Boundary terms in a cluster bound for the Hubbard model on the chain of edge-sharing hexagons at n = 1/4

Spin-½ electrons move on an infinite one-dimensional lattice with sites A, B, C and D in each cell. Each cell's bonds, with the far end's cell offset in brackets, are of two types:
  α (legs): A–B, C–D, B–A(1), D–C(1)
  β (rungs): A–C
Coordination numbers are 3 for A and C, and 2 for B and D.

  H = −Σ_bonds t T_ij + Σ_sites U d_i,

with T_ij = Σ_σ (c†_iσ c_jσ + h.c.), n_i = n_i↑ + n_i↓ and d_i = n_i↑ n_i↓. Here t = 1 and U = 6. There are n = 1/4 electrons per site, or 1 per cell, and e is the ground-state energy per site.

Take the cluster A0 B0 D0 A1 B1 C1, with sites numbered 1 to 6 in that order. Sites are named by position, so B1 is site B of cell 1. Which equalities between the means of equivalent operators raise its lower bound on e most, starting from equal weights?

Bounds are rounded outwards (lower ones down, upper ones up). Gaps and percentages come from the printed numbers.

Averaging a ground state over the lattice's symmetries keeps its energy and gives equivalent terms equal means. The equivalent sites are A ~ C and B ~ D. So if a cluster operator h has the same total coefficient, for each type of term, as one cell of H − μ Σ n_i, then 4e − μ = ⟨h⟩, which is at least the lowest level λ of h over all sectors of particle number and Sᶻ. Each bound has its own best μ, and a cluster's means refer to a mixture of the lowest states of h with the right density. The cluster has the bonds α 12 24 36 45, β 46. Equal weights give
  h = −(T_12 + T_24 + T_36 + T_45 + T_46) + 4(d_1 + d_2 + d_3 + d_4 + d_5 + d_6) − μ[(2/3)(n_1 + n_2 + n_3 + n_4 + n_5 + n_6)],
and e ≥ −0.6595 at μ ≈ −2.12. The largest sector has 400 states. Some of the means that should agree are (uncertified)
  d_1 0.0003, d_4 0.019, d_6 0.005;
  T_12 0.379, T_24 0.730, T_36 0.379, T_45 0.541;
  n_1 0.119, n_4 0.481, n_6 0.311;
  n_2 0.311, n_3 0.119, n_5 0.159.

Upper bounds come from trial states. Uncorrelated sites, filled at random so as to minimize just the on-site terms, have energy 0. A Hartree–Fock state in a doubled cell (local spins up to 0.14, hardly any net spin) gives e ≤ −0.5113. Matrix-product states of bond dimension 16, 40 and 100 give e ≤ −0.5474, −0.5497 and −0.5501. A gap is the distance from a lower bound to −0.5501, relative to the energy 0.5501 gained over the uncorrelated sites.

If operators F and G are equivalent in the lattice, a multiple of F − G may be added to h, and the best one forces ⟨F⟩ = ⟨G⟩. We write Y_ij = Σ_σ (c†_iσ c_jσ + h.c.)(n_i,−σ − n_j,−σ)² and R_kij = c†_k↑ c†_k↓ (c_i↓ c_j↑ + c_j↓ c_i↑) + h.c. For the five types of operator whose means disagree most, among simple ones on up to three orbitals, imposing just the most violated relation gives
  n_4 − n_1, with mean 0.362: e ≥ −0.6282;
  T_24 − T_36, with mean 0.351: e ≥ −0.6484;
  T_26 − T_13, with mean 0.343: e ≥ −0.6309;
  n_2 − n_3, with mean 0.192: e ≥ −0.6506;
  Y_24 − Y_12, with mean 0.135: e ≥ −0.6420.
Each step below makes such trials and keeps the best, reoptimizing all coefficients. An arrow is a translation, and ~ another symmetry.
step | F | G | their sites | ⟨F⟩, ⟨G⟩ before | both after | lower bound | its rise as a share of the starting gap
1 | n_4 | n_1 | A1 → A0 | 0.481, 0.119 | 0.319 | −0.6282 | 29%
2 | n_2 | n_3 | B0 ~ D0 | 0.357, 0.111 | 0.238 | −0.6136 | 13%
3 | n_2 | n_5 | B0 → B1 | 0.238, 0.109 | 0.195 | −0.6066 | 6.4%
4 | R_413 | R_134 | A1 A0 D0 ~ A0 D0 A1 | 0.049, 0.013 | 0.032 | −0.6039 | 2.5%
5 | n_2 T_46 | n_3 T_46 | B0 A1 C1 ~ D0 A1 C1 | 0.065, 0.041 | 0.056 | −0.6029 | 0.9%
6 | T_56 | T_34 | B1 C1 ~ D0 A1 | 0.468, 0.436 | 0.449 | −0.6024 | 0.5%
7 | Y_24 | Y_45 | B0 A1 ~ A1 B1 | 0.049, 0.034 | 0.044 | −0.6019 | 0.5%
8 | n_4 T_35 | n_6 T_35 | A1 D0 B1 ~ C1 D0 B1 | 0.059, 0.048 | 0.055 | −0.6016 | 0.3%
9 | n_4 T_23 | n_1 T_23 | A1 B0 D0 ~ A0 B0 D0 | 0.055, 0.048 | 0.053 | −0.6015 | 0.1%

Steps 4, 5, 6, 7, 8 and 9 bring in operators that h did not contain. Rounded to three decimals, the final certificate, at μ = −2.058, adds to h
  0.769(n_4 − n_1) + 0.107(n_2 − n_3) + 0.51(n_2 − n_5) + 0.601(R_413 − R_134) + 0.213(n_2 T_46 − n_3 T_46) + 0.168(T_56 − T_34) + 0.361(Y_24 − Y_45) + 0.231(n_4 T_35 − n_6 T_35) + 0.115(n_4 T_23 − n_1 T_23).
With 0, 1, 2, … electrons the lowest levels are about 0.00, −0.348, −0.348, −0.02, 0.86, 2.50, 4.64, 9.28, 14.25, 19.65, 25.76, 32.74, 40.46. The proved minimum gives e ≥ [−0.3477 − 2.058]/4 ≥ −0.6015.

Optimizing the weights of H's terms imposes 11 relations and gives −0.6018. Whole families, with S_i the spin at i, P_ij = c†_i↑ c†_i↓ c_j↓ c_j↑ + h.c., X_ij = Σ_σ (c†_iσ c_jσ + h.c.) n_i,−σ and S_ij = ½ c†_i σ c_j + h.c. (σ being the Pauli matrices), add to that:
family | more relations | lower bound | share of that gap closed
+ T_ij | 3 | −0.6008 | 1.9%
+ n_i n_j | 6 | −0.6012 | 1.2%
+ S_i·S_j | 6 | −0.6012 | 1.2%
+ X_ij | 18 | −0.6012 | 1.2%
+ n_k T_ij | 22 | −0.6012 | 1.2%
+ S_k·S_ij | 22 | −0.6012 | 1.2%
+ R_kij | 22 | −0.6012 | 1.2%
+ Y_ij | 6 | −0.6013 | 1.0%
+ the families on up to two orbitals together | 69 | −0.6002 | 3.1%
The single families' largest mismatches at the optimized weights are T_56 0.462 against T_13 0.436; n_1 n_3 0.044 against n_5 n_6 0.031; S_5·S_6 −0.023 against S_1·S_3 −0.033; X_13 0.037 against X_65 0.031; n_1 T_36 0.108 against n_6 T_12 0.098; S_6·S_12 −0.073 against S_1·S_36 −0.081; R_613 0.037 against R_126 0.033; Y_13 0.058 against Y_56 0.049.
The families P_ij, n_i d_j, d_i d_j, d_k T_ij, n_k n_i n_j, n_k S_i·S_j and d_k S_i·S_j, with 102 relations in all, gain next to nothing alone and have no row. The last row took 0.6 s from a warm start, and the nine chosen relations reach 98% of its gain over their starting point.

The gap 0.0501 of the best bound splits among the terms of H by the difference of their uncertified means:
term | coefficient per site | mean in the bound | in the best trial state | part of the gap
d_i on A and C | 3 | 0.00416 | 0.00402 | −0.0004
d_i on B and D | 3 | 0.00150 | 0.00130 | −0.001
T_ij on α bonds | −1 | 0.47353 | 0.42149 | 0.052
T_ij on β bonds | −0.25 | 0.57457 | 0.57840 | −0.001

Result: −0.6002 ≤ e ≤ −0.5501, a gap of 9.1%. The lower bound comes from adding the families on up to two orbitals together, by a separate certificate that is not shown. The best mean-field energy found, −0.5113, is too high by 0.0388 to 0.0889.